Quantum Max Cut on a graph with 8 vertices and 15 edges

On 8 qubits, hᵢⱼ = (1 − SWAPᵢⱼ)/2 projects on a singlet. Bound the top eigenvalue λ of Σ hᵢⱼ over the 15 edges 1–2, 1–5, 1–6, 2–3, 2–6, 3–4, 3–6, 3–7, 4–5, 4–8, 5–6, 5–8, 6–7, 6–8, 7–8.

Bounds are rounded outwards (lower ones down, upper ones up). Percentages come from the printed bounds, and the share of λ that the matching achieves is rounded down.

Any state's score bounds λ from below. A maximum cut, {1,3,6,8} | {2,4,5,7}, misses 1–6, 3–6, 4–5, 6–8, and scores 11/2 as a product state. Singlets on the matching 1–5, 2–3, 4–8, 6–7 leave 1/4 on the other edges, and score 4 + 11/4 = 6.75.

From above, a star of d edges has Σh ≤ (d+1)/2, so the positive parts of 2⟨h⟩ − 1 form a fractional matching. Its dual, yᵢ + yⱼ ≥ 1 with y = 1/2 on every vertex, gives λ ≤ (15 + 4)/2 = 9.5.

Squares of Hermitian operators are nonnegative, and expand by h² = h and {hᵢⱼ, hᵢₖ} = (hᵢⱼ + hᵢₖ − hⱼₖ)/2.
  (3 − 2(h₁₂ + h₁₅) − h₁₆)² = 9 − 5(h₁₂ + h₁₅) − 3h₁₆ − 2h₂₅ − (h₂₆ + h₅₆), weight 9
  (8 − 5(h₁₂ + h₂₆) − 3h₂₃)² = 64 − 35(h₁₂ + h₂₆) − 24h₂₃ − 7.5(h₁₃ + h₃₆) − 12.5h₁₆, weight 5
  (4 − h₂₃ − 2(h₃₄ + h₃₆ + h₃₇))² = 16 − 4h₂₃ − 7(h₃₄ + h₃₆ + h₃₇) − (h₂₄ + h₂₆ + h₂₇) − 2(h₄₆ + h₄₇ + h₆₇), weight 12
  (7 − 2h₂₃ − 3(h₃₄ + h₃₆) − 4h₃₇)² = 49 − 14h₂₃ − 19.5(h₃₄ + h₃₆) − 24h₃₇ − 3(h₂₄ + h₂₆) − 4h₂₇ − 4.5h₄₆ − 6(h₄₇ + h₆₇), weight 8
  (5 − 3(h₃₄ + h₄₈) − 2h₄₅)² = 25 − 13.5(h₃₄ + h₄₈) − 10h₄₅ − 3(h₃₅ + h₅₈) − 4.5h₃₈, weight 3
  (7 − 3(h₁₅ + h₄₅) − 4h₅₆ − 2h₅₈)² = 49 − 19.5(h₁₅ + h₄₅) − 24h₅₆ − 14h₅₈ − 4.5h₁₄ − 6(h₁₆ + h₄₆) − 3(h₁₈ + h₄₈) − 4h₆₈, weight 5
  (8 − 4(h₄₈ + h₇₈) − 3(h₅₈ + h₆₈))² = 64 − 28(h₄₈ + h₇₈) − 22.5(h₅₈ + h₆₈) − 6(h₄₅ + h₄₆ + h₅₇ + h₆₇) − 8h₄₇ − 4.5h₅₆, weight 3
  (3 − 2(h₁₂ + h₁₆ + h₂₆))² = 9 − 6(h₁₂ + h₁₆ + h₂₆), weight 10
  (3 − 2(h₁₅ + h₁₆ + h₅₆))² = 9 − 6(h₁₅ + h₁₆ + h₅₆), weight 23
  (3 − 2(h₄₅ + h₄₈ + h₅₈))² = 9 − 6(h₄₅ + h₄₈ + h₅₈), weight 23
  (3 − 2(h₆₇ + h₆₈ + h₇₈))² = 9 − 6(h₆₇ + h₆₈ + h₇₈), weight 32
The weighted sum is ≥ 0, with constant 9×9 + 5×64 + 12×16 + 8×49 + 3×25 + 5×49 + 3×64 + 10×9 + 23×9 + 23×9 + 32×9 = 2289. Dropping non-edges, each coefficient of −h should reach 280:
  1–2: 9×5 + 5×35 + 10×6 = 280
  1–5: 9×5 + 5×19.5 + 23×6 = 280.5
  1–6: 9×3 + 5×12.5 + 5×6 + 10×6 + 23×6 = 317.5
  2–3: 5×24 + 12×4 + 8×14 = 280
  2–6: 9×1 + 5×35 + 12×1 + 8×3 + 10×6 = 280
  3–4: 12×7 + 8×19.5 + 3×13.5 = 280.5
  3–6: 5×7.5 + 12×7 + 8×19.5 = 277.5, short by 2.5
  3–7: 12×7 + 8×24 = 276, short by 4
  4–5: 3×10 + 5×19.5 + 3×6 + 23×6 = 283.5
  4–8: 3×13.5 + 5×3 + 3×28 + 23×6 = 277.5, short by 2.5
  5–6: 9×1 + 5×24 + 3×4.5 + 23×6 = 280.5
  5–8: 3×3 + 5×14 + 3×22.5 + 23×6 = 284.5
  6–7: 12×2 + 8×6 + 3×6 + 32×6 = 282
  6–8: 5×4 + 3×22.5 + 32×6 = 279.5, short by 0.5
  7–8: 3×28 + 32×6 = 276, short by 4
Since h ≤ 1, λ ≤ (2289 + 13.5)/280 < 8.2233.

Diagonalization certifies 7.72956 ≤ λ ≤ 7.72957. Measured from the lower end, the stars are 23% off and these squares 6.4%. At level k of a hierarchy, a semidefinite program finds the best sum of squares of degree-k polynomials in Paulis or swaps:
  Pauli level 1 (28 moments): λ ≤ 10.0022, 29% off
  swap level 1 (238 moments): λ ≤ 7.7805, 0.66% off
  Pauli level 2 (238 moments, 0.1 s): λ ≤ 7.7398, 0.13% off
  swap level 1 plus products of two edges (657 moments, 1 s): λ ≤ 7.72957, <0.001% off

Uncertified ⟨h⟩ at swap level 1 (in brackets, the top eigenstate): 0.81 (0.86) on 1–2, 0.59 (0.56) on 1–5, 0.16 (0.10) on 1–6, 0.42 (0.37) on 2–3, 0.50 (0.51) on 2–6, 0.69 (0.67) on 3–4, 0.42 (0.43) on 3–6, 0.64 (0.68) on 3–7, 0.49 (0.49) on 4–5, 0.63 (0.63) on 4–8, 0.71 (0.77) on 5–6, 0.29 (0.25) on 5–8, 0.30 (0.28) on 6–7, 0.36 (0.37) on 6–8, 0.75 (0.76) on 7–8. The relaxation puts 7.526 on the 21 pairs within {1…6,8}, where a total spin ≥ 1/2 allows (7 − 1)(7 + 3)/8 = 7.5. That constraint alone gives 7.7783, closing 4% of the gap.

Total spin 4 scores 0. For each lower total spin S, the top eigenvalue, and its bound from swap level 1 with ⟨hS²⟩ = S(S+1)⟨h⟩ imposed:
  S = 3, irrep [7,1], dimension 8 − 1 = 7: 3.596; bound 3.597
  S = 2, irrep [6,2], dimension 28 − 8 = 20: 5.733; bound 5.777
  S = 1, irrep [5,3], dimension 56 − 28 = 28: 7.070; bound 7.228
  S = 0, irrep [4,4], dimension 70 − 56 = 14: 7.730; bound 7.755
Only S = 0 has a bound reaching λ.

By the printed squares alone, the matching achieves 6.75/8.2233 ≥ 82.0% of λ.